First stop band for sound in a laminate of three layers

Longitudinal waves cross an infinite laminate of period 1, obeying −(p u′)′ = λ w u with λ = (2πν)². Its layers have thicknesses d = 0.2, 0.2 and 0.6, moduli p = 5, 5 and 10, and densities w = 2, 1.5 and 8. Bound the frequencies ν₁ and ν₂ at the edges of the first gap.

Bounds are rounded outwards (lower ones down, upper ones up). Percentages come from the printed numbers, and those after “at least” are rounded down.

The edges are the two lowest antiperiodic eigenvalues λⱼ = 1/xⱼ, and by Hadamard's theorem the period's transfer matrix has (2 + tr T)/4 = Π(1 − λxⱼ). A layer with r = d/p, m = wd and φ² = λrm multiplies (u, pu′) by [[cos φ, r sin φ/φ], [−λm sin φ/φ, cos φ]]. The running product T is a power series with exact rational coefficients, shown here cut short and rounded:

through layer | r | m | T₁₁ | T₁₂ | T₂₁ | T₂₂
1 | 0.04 | 0.4 | 1 − 0.008λ + 1.0667×10⁻⁵λ² | 0.04 − 0.00010667λ | −0.4λ + 0.0010667λ² | 1 − 0.008λ + 1.0667×10⁻⁵λ²
2 | 0.04 | 0.3 | 1 − 0.03λ + 0.00013933λ² | 0.08 − 0.00074667λ | −0.7λ + 0.0064667λ² | 1 − 0.026λ + 0.00012067λ²
3 | 0.06 | 4.8 | 1 − 0.216λ + 0.010319λ² | 0.14 − 0.016707λ | −5.5λ + 0.48167λ² | 1 − 0.554λ + 0.029337λ²

The full, unrounded product has
(2 + tr T)/4 ≈ 1 − 0.1925 λ + 0.00991400 λ² − 0.000198497 λ³ + 2.11952×10⁻⁶ λ⁴ − 1.40694×10⁻⁸ λ⁵ + …

The xⱼ are the Green's operator's eigenvalues, all positive, and Newton's identities give its traces sₙ = Σ xⱼⁿ:
s₁ = Σr Σm/4 = 0.14×5.5/4 = 0.1925
s₂ ≈ 0.1925 s₁ − 0.00991400 × 2 ≈ 0.0172283
s₃ ≈ 0.1925 s₂ − 0.00991400 s₁ + 0.000198497 × 3 ≈ 0.00200349
s₄ ≈ 0.1925 s₃ − 0.00991400 s₂ + 0.000198497 s₁ − 2.11952×10⁻⁶ × 4 ≈ 0.000244603
s₅ ≈ 0.1925 s₄ − 0.00991400 s₃ + 0.000198497 s₂ − 2.11952×10⁻⁶ s₁ + 1.40694×10⁻⁸ × 5 ≈ 3.03056×10⁻⁵

Since x₁ ≤ s₁, ν₁ ≥ 0.362 (Lyapunov, Krein). The ratio sₙ/sₙ₋₁ bounds x₁ from below, being a weighted mean of the xⱼ. Likewise the roots of (s₃ − xs₂)(s₅ − xs₄) = (s₄ − xs₃)² are Ritz values, and bound x₁ and x₂ from below. From these s₂ to s₅, x² − 0.16017x + 0.0044290 ≈ 0, so x₁ ≥ 0.12463 and x₂ ≥ 0.0355. Each leaves less of s₅ for the other: x₁⁵ + x₂⁵ ≤ s₅, with x₂ ≤ x₁, gives x₁ ≤ 0.12478 and x₂ ≤ 0.0474. The exact traces confirm all four. Without rounding, in terms of ν = 1/(2π√x), and ending at other traces, against a true gap of about 0.3503 (uncertified, from the roots of 2 + tr T):

last trace | ν₁ | ν₂ | share of the gap proved
1 | ≥ 0.362 | ≥ 0.513 | none
2 | [0.439, 0.533] | ≥ 0.522 | none
3 | [0.448, 0.467] | ≥ 0.579 | 32.0%
4 | [0.4500, 0.4535] | [0.640, 1.177] | 53.2%
5 | [0.45055, 0.45081] | [0.735, 0.845] | 81.1%
6 | [0.450611, 0.450626] | [0.785, 0.808] | 95.5%
7 | [0.4506150, 0.4506159] | [0.7979, 0.8021] | 99.1%
8 | [0.4506152, 0.4506154] | [0.80040, 0.80110] | 99.9%
9 | [0.4506152, 0.4506153] | [0.80082, 0.80095] | 99.97%

Nine traces take 19 ms and forbid 0.4506153 < ν < 0.80082, a band 56% as wide as its central frequency. By their upper bounds, the two edges supply at least 64% and 20% of s₁, and 96% and 3.0% of s₃. The travel time is Σ√(rm) ≈ 0.126 + 0.110 + 0.537, so Bragg's condition gives ν ≈ 0.647, inside the gap.